A correlation in the Ising ferromagnet on a two-dimensional net with coordination 3 and 4

The infinite net has sites A, B, C and D in each cell (x,y). The bonds are A–B, A–B(−1,0), A–C, A–C(0,−1), B–D, B–D(0,−1), C–D and their translates, where a bare letter means cell 0. Each site has a spin + or −, and δᵢⱼ is 1 for equal spins and 0 otherwise. The Boltzmann weight has a factor (5/3)^δᵢⱼ for each bond. Up to a shift of the energy's zero, that is H = −ΣJσᵢσⱼ with βJ = 0.255. Bound ⟨δᵢⱼ⟩ on sites C and D, averaged over the lattice's symmetries, in any periodic Gibbs state.

Bounds are rounded outwards (lower ones down, upper ones up), and the gaps between them come from the printed numbers.

Averaging over lattice symmetries and reversing all spins keeps a state Gibbs. In a Gibbs state any finite set of free sites has Boltzmann probabilities given its boundary (the Dobrushin–Lanford–Ruelle equations), but the boundary's distribution is unknown. So any quantity's average lies between its least and greatest conditional mean, and terms that average to zero by symmetry may be added to it first. The tables give these conditional means, with one boundary state for each distinct row of means, and in each ⟨X⟩ is the wanted average.

Let site 0 = C be free, with the boundary 1 = A, 2 = A(0,1), 3 = D. Take X = δ₀₃.
boundary | odds +:− | X
+++ | 125:27 | 125/152
++− | 5:3 | 3/8
+−+ | 5:3 | 5/8
X is least at ++−, so ⟨X⟩ ≥ 3/8. X is greatest at +++, so ⟨X⟩ ≤ 125/152.

Let sites 0 = C(0,−1) and 1 = A be free, with the boundary 2 = A(0,−1), 3 = D(0,−1), 4 = B, 5 = B(−1,0), 6 = C. Take X = δ₀₃, Y = δ₀₄, V = δ₂₃ and W = δ₁₃. By symmetry ⟨Y⟩ = ⟨V⟩ and ⟨Y⟩ = ⟨W⟩.
boundary | odds ++:+−:−+:−− | X | Y | V | W | X + (3/17)(Y − V) + (2/15)(Y − W) | X + (13/40)(Y − V) + (1/4)(Y − W)
+++++ | 3125:405:675:243 | 0.79362 | 0.79362 | 1 | 475/556 | 0.749 | 0.7114
++++− | 125:45:27:27 | 85/112 | 85/112 | 1 | 19/28 | 0.727 | 0.701
+++−− | 125:125:27:75 | 125/176 | 125/176 | 1 | 19/44 | 0.696 | 0.686
++−++ | 125:45:27:27 | 85/112 | 27/112 | 1 | 19/28 | 0.567 | 0.403
++−+− | 125:125:27:75 | 125/176 | 51/176 | 1 | 19/44 | 0.566 | 0.444
++−−− | 1125:3125:243:1875 | 0.667 | 0.333 | 1 | 171/796 | 0.565 | 0.480
+−+++ | 625:81:375:135 | 255/608 | 353/608 | 0 | 27/152 | 0.576 | 0.709
+−++− | 25:9:15:15 | 15/32 | 17/32 | 0 | 3/8 | 0.583 | 0.680
+−+−− | 15:15:9:25 | 17/32 | 15/32 | 0 | 5/8 | 0.593 | 0.645
+−−++ | 25:9:15:15 | 15/32 | 15/32 | 0 | 3/8 | 767/1360 | 0.645
+−−+− | 15:15:9:25 | 17/32 | 17/32 | 0 | 5/8 | 0.613 | 0.680
+−−−− | 135:375:81:625 | 353/608 | 353/608 | 0 | 125/152 | 0.651 | 0.709
X + (3/17)(Y − V) + (2/15)(Y − W) is least at +−−++, so ⟨X⟩ ≥ 767/1360. X + (13/40)(Y − V) + (1/4)(Y − W) is greatest at +++++, so ⟨X⟩ ≤ 0.7114.

Let sites 0 = C(0,−1), 1 = D(0,−1) and 2 = A be free, with the boundary 3 = A(0,−1), 4 = B(0,−1), 5 = B, 6 = B(−1,0), 7 = C. Take X = δ₀₁, Y = δ₀₂, V = δ₀₃ and W = (δ₀₃ + δ₁₄ + δ₁₅ + δ₂₇)/4. By symmetry ⟨Y⟩ = ⟨V⟩ and ⟨Y⟩ = ⟨W⟩.
boundary | X | Y | V | W | X + (10/9)(Y − V) − (2/15)(Y − W) | X + (22/21)(Y − V) + (11/36)(Y − W)
+++++ | 0.708 | 0.727 | 0.745 | 0.784 | 0.696 | 0.672
++++− | 0.691 | 305/458 | 323/458 | 147/229 | 0.644 | 0.657
+++−+ | 0.6905 | 305/458 | 323/458 | 166/229 | 0.655 | 0.631
+++−− | 389/584 | 85/146 | 95/146 | 50/73 | 3173/5256 | 0.563
++−++ | 5/8 | 17/26 | 17/26 | 15/26 | 0.615 | 0.649
++−+− | 5/8 | 25/42 | 25/42 | 23/42 | 0.619 | 0.640
++−−+ | 5/8 | 25/42 | 25/42 | 1/2 | 0.612 | 0.654
++−−− | 5/8 | 425/778 | 425/778 | 457/778 | 0.630 | 0.612
+−+++ | 5/8 | 353/506 | 353/506 | 321/506 | 0.617 | 0.644
+−++− | 5/8 | 17/26 | 17/26 | 1/2 | 0.604 | 0.672
+−−++ | 315/568 | 91/142 | 85/142 | 47/71 | 0.604 | 0.592
+−−+− | 0.582 | 425/698 | 375/698 | 225/349 | 0.666 | 0.646
+−−−+ | 0.582 | 425/698 | 375/698 | 206/349 | 0.659 | 0.663
+−−−− | 0.604361 | 0.582862 | 0.487311 | 0.687968 | 0.725 | 0.67235
X + (10/9)(Y − V) − (2/15)(Y − W) is least at +++−−, so ⟨X⟩ ≥ 3173/5256. X + (22/21)(Y − V) + (11/36)(Y − W) is greatest at +−−−−, so ⟨X⟩ ≤ 0.6724.

Using every such identity gives a linear program for the boundary states' probabilities. Each row below adds one set of free sites, which replaces any that it contains. Gaps are relative to |⟨δᵢⱼ⟩ − 1/2|, the distance from random states, which is 0.141 at the last row's midpoint.
region added | unknowns | ⟨δᵢⱼ⟩ ≥ | ⟨δᵢⱼ⟩ ≤ | gap | time
each single site | 9 | 0.375 | 0.823 | 318% | 0.01 s
C, D | 11 | 0.564 | 0.703 | 99% | 0.01 s
C(0,−1), A | 21 | 0.564 | 0.703 | 99% | 0.01 s
B(−1,0), A | 35 | 0.574 | 0.698 | 88% | 0.02 s
C(0,−1), D(0,−1), A | 30 | 0.619 | 0.664 | 32% | 0.02 s
C(0,−1), A, C | 50 | 0.620 | 0.663 | 30% | 0.04 s
A, C, D, A(0,1) | 54 | 0.620 | 0.662 | 30% | 0.03 s
C(0,−1), D(0,−1), A, C, D | 54 | 0.625 | 0.660 | 25% | 0.03 s
C(0,−1), D(0,−1), A, B, C, D | 48 | 0.626 | 0.660 | 24% | 0.03 s
C(0,−1), D(0,−1), A, B, C, D, A(0,1) | 78 | 0.635 | 0.647 | 8.5% | 0.1 s

In row 10, the range is [0.614, 0.671] from one region and its own symmetries alone, the same with identities between single sites and [0.635, 0.647] with those between pairs. Using translations as the only lattice symmetry gives [0.631, 0.653]. With the weight (5/3)^(δᵢⱼ) changed to w^(δᵢⱼ), row 10 gives [0.546, 0.547] at w = 6/5, [0.573, 0.575] at w = 4/3, [0.746, 0.835] at w = 5/2 and [0.842, 0.964] at w = 4.